A renormalized lower bound for a spin-½ chain with XXZ, ZIZ and YY terms

Each site n ∈ ℤ has a spin ½, with Pauli matrices Xₙ, Yₙ, Zₙ, and

H = Σₙ [−XₙXₙ₊₁Zₙ₊₂ − ZₙZₙ₊₂ + 0.5 YₙYₙ₊₁].

Bound the ground-state energy per site, e, by consistent marginals that a matrix-product tensor compresses.

Bounds are rounded outwards (lower ones down, upper ones up). Gaps come from the printed numbers.

Take the matrix-product state with A(↑) = [[5, 0], [0, −1]] and A(↓) = [[0, 2], [2, 0]]. On the entries 11, 12, 22 of a symmetric M, its transfer map M → ΣAMAᵀ is [[25, 0, 4], [0, −1, 0], [4, 0, 1]], with leading eigenvalue 13 + 4√10 ≈ 25.65. Contracting with the fixed point [[0.860, 0], [0, 0.140]] (shown rounded) on both sides gives ⟨XₙXₙ₊₁Zₙ₊₂⟩ = 0.2807, ⟨ZₙZₙ₊₂⟩ = 0.8137 and ⟨YₙYₙ₊₁⟩ = −0.3157, so e ≤ −1.2522. Bond dimension χ = 48 gives e ≤ −1.25705. The best product state found has −1.00000, which puts the correlation energy at about 0.25705. Gaps to −1.25705, in brackets below, are fractions of that.

Minimizing the energy over density matrices of a window whose left and right marginals agree gives e ≥ −1.717 on 3 sites (179%), −1.323 on 4 (26%), −1.269 on 5 (4.6%), −1.269 on 6 (4.6%), −1.25871 on 7 (0.65%) and −1.25744 on 8 (0.15%), the last in 14 s.

Beyond six sites, keep only ω = (1⊗W⊗1)ρ(1⊗W⊗1)ᵀ, of side 4χ², where W sends the inner spins to the product of their matrices: ↑↑ → [[25, 0], [0, 1]], ↑↓ → [[0, 10], [−2, 0]], ↓↑ → [[0, −2], [10, 0]], ↓↓ → [[4, 0], [0, 4]], and so on. If R and L multiply in one more spin's matrix on the right and on the left, the next length's ω′ ⪰ 0 has tr_right ω′ = (1⊗R)ω(1⊗R)ᵀ and tr_left ω′ = (L⊗1)ω(L⊗1)ᵀ. The state is also averaged over the rotation by π about z, which the six-site ρ must respect. The true state meets all these conditions whatever the tensor, so each entry below is a lower bound on e. A column ends when it stalls, closes the gap or grows costly.

sites | side of ρ | the tensor above | a χ = 3 tensor with energy −1.2546 | a χ = 4 tensor with energy −1.2560
8 | 256 | −1.2584 (0.53%), 0.2 s | −1.25777 (0.28%), 0.5 s | −1.25746 (0.16%), 5 s
12 | 4096 | −1.2582 (0.45%), 0.3 s | −1.25773 (0.26%), 2 s | −1.25730 (0.097%), 18 s
16 | 65536 | −1.2582 (0.45%), 0.4 s | −1.25773 (0.26%), 4 s | −1.25730 (0.097%), 29 s

Compression leaves a gap of 0.00025 at best in this table, 1.6 times smaller than the 0.00039 of eight full sites. A random χ = 2 tensor gives −1.2583 (0.49%) on 12 sites. Altogether −1.25730 ≤ e ≤ −1.25705. The lower bound comes from the table's entry for 16 sites and χ = 4, and the upper from the state with χ = 48, by separate certificates that are not printed.

uncertified mean | optimum on 16 sites, χ = 4 | a trial state of large χ
XₙXₙ₊₁Zₙ₊₂ | 0.3054 | 0.3045
ZₙZₙ₊₂ | 0.7819 | 0.7832
YₙYₙ₊₁ | −0.3399 | −0.3386